Exact dimer ground states of a spin-½ chain with two dimers per cell

Each cell n ∈ ℤ has spins aₙ, bₙ, cₙ and dₙ of length ½ (ħ = 1), in that order. With Tₙ = aₙ + bₙ and Uₙ = cₙ + dₙ,

H = D + λV, D = Σₙ [0.5 Tₙ² + 0.5 Uₙ²], V = Σₙ [cₙ·Tₙ + dₙ·Uₙ₊₁ + bₙ·Uₙ + 2 aₙ₊₁·Uₙ].

Singlets on these dimers have energy 0. Bracket the range −λ₋ ≤ λ ≤ λ₊ in which no state is lower.

Bounds are rounded outwards (lower ones down, upper ones up). Percentages come from the printed bounds.

If C is a spin, or a sum of spins, outside a dimer of total spin T, and has length at most ℓ, then −r T²/2 ≤ C·T ≤ ℓ T²/2, with r = 1 for ℓ = ½ and ℓ + 1 otherwise, the triplet being the worst case. H ≥ 0 as long as each dimer's term in D pays for its terms in λV.

For λ > 0, the terms of V, grouped by dimer, obey cₙ·Tₙ ≥ −Tₙ²/2 and (dₙ₋₁ + bₙ + aₙ₊₁)·Uₙ + aₙ₊₁·Uₙ ≥ −(5/2 + 1) Uₙ²/2, so λ₊ ≥ 2/7. H is also the sum of the translates of

0.05 T₂² + 0.45 T₃² + 0.4 U₂² + 0.1 U₃² + λ[0.3 c₂·T₂ + 0.7 c₃·T₃ + 0.5 d₁·U₂ + 0.5 d₂·U₃ + 0.5 b₂·U₂ + 0.5 b₃·U₃ + 2 a₃·U₂],

which on d₁…d₃ first turns negative at |λ| = 0.3987 for total spin ½, 0.4025 for 3/2, 0.6172 for 5/2 and 1.5288 for 7/2 (and no sooner for any other), so λ₊ ≥ 0.398.

Any state with ⟨λV⟩ < 0 wins once |λ| > ⟨D⟩/|⟨V⟩|. Trial states that gained little or nothing are left out. As a product state that repeats every cell, couple b₁ with c₁ to a singlet, so that ⟨b₁·c₁⟩ = −3/4; likewise d₁ with a₂. Per cell this has ⟨D⟩ = 3/2 and ⟨V⟩ = −3, so λ₊ ≤ 1/2. The best state of a finite run, with singlets elsewhere, gives λ₊ ≤ 0.4843 on a₁…b₃ (total spin 0) and 0.4662 on c₁…b₄ (0). Matrix-product states of bond dimension χ give λ₊ ≤ 1.3969/3.2842 ≤ 0.4254 (χ = 4), 1.2462/3.0450 ≤ 0.4093 (χ = 8) and 1.2081/2.9560 ≤ 0.4087 (χ = 16). The shares printed above for d₁…d₃ are rounded, so its optimized bound below is higher. Sharing each term among its copies in a cluster, equally or optimally, gives these lower bounds on λ₊:

best cluster tried of each length | equal shares | optimized | short of 0.4087 by | time
c₁…d₂ | 0.362 | 0.362 | 11% | 0.03 s
c₁…a₃ | 0.323 | 0.383 | 6.3% | 0.05 s
c₁…b₃ | 0.343 | 0.384 | 6.0% | 0.07 s
d₁…d₃ | 0.301 | 0.4002 | 2.1% | 0.1 s
c₁…d₃ | 0.379 | 0.4030 | 1.4% | 0.2 s
d₁…b₄ | 0.388 | 0.4036 | 1.2% | 1 s
c₁…b₄ | 0.371 | 0.4048 | 0.95% | 5 s

So 0.4048 ≤ λ₊ ≤ 0.4087. The lower bound comes from the row c₁…b₄, and the upper from the state with χ = 16, by separate certificates that are not printed.

For λ < 0, the terms of −V, grouped by dimer, obey −cₙ·Tₙ ≥ −(1/2) Tₙ²/2 and −(dₙ₋₁ + bₙ + aₙ₊₁)·Uₙ − aₙ₊₁·Uₙ ≥ −(3/2 + 1/2) Uₙ²/2, so λ₋ ≥ 1/2. H is also the sum of the translates of

0.5 T₂² + 0.26 U₁² + 0.24 U₂² + λ[c₂·T₂ + d₁·U₂ + b₂·U₂ + 2 a₂·U₁],

which on c₁…d₂ first turns negative at |λ| = 2.1373 for total spin 0, 0.7049 for 1, 0.7549 for 2 and 0.8000 for 3, so λ₋ ≥ 0.704.

As a product state that repeats every cell, point a₁, b₁, c₁, d₁ up. Per cell this has ⟨D⟩ = 2 and ⟨V⟩ = 5/2, so λ₋ ≤ 4/5. Finite runs give λ₋ ≤ 0.7780 on c₁…b₄ (total spin 1). Matrix-product states give λ₋ ≤ 1.0307/1.3335 ≤ 0.773 (χ = 8), 0.55063/0.74376 ≤ 0.7404 (χ = 16) and 0.59229/0.80393 ≤ 0.7368 (χ = 32). Clusters give these lower bounds on λ₋:

best cluster tried of each length | equal shares | optimized | short of 0.7368 by | time
c₁…d₂ | 0.700 | 0.704 | 4.5% | 0.03 s
c₁…a₃ | 0.521 | 0.705 | 4.3% | 0.05 s
c₁…b₃ | 0.568 | 0.706 | 4.2% | 0.06 s
c₁…c₃ | 0.563 | 0.707 | 4.0% | 0.1 s
c₁…d₃ | 0.594 | 0.715 | 3.0% | 0.3 s
c₁…a₄ | 0.567 | 0.716 | 2.8% | 0.7 s
c₁…b₄ | 0.628 | 0.717 | 2.7% | 5 s

So 0.717 ≤ λ₋ ≤ 0.7368. The lower bound comes from the row c₁…b₄, and the upper from the state with χ = 32, by separate certificates that are not printed.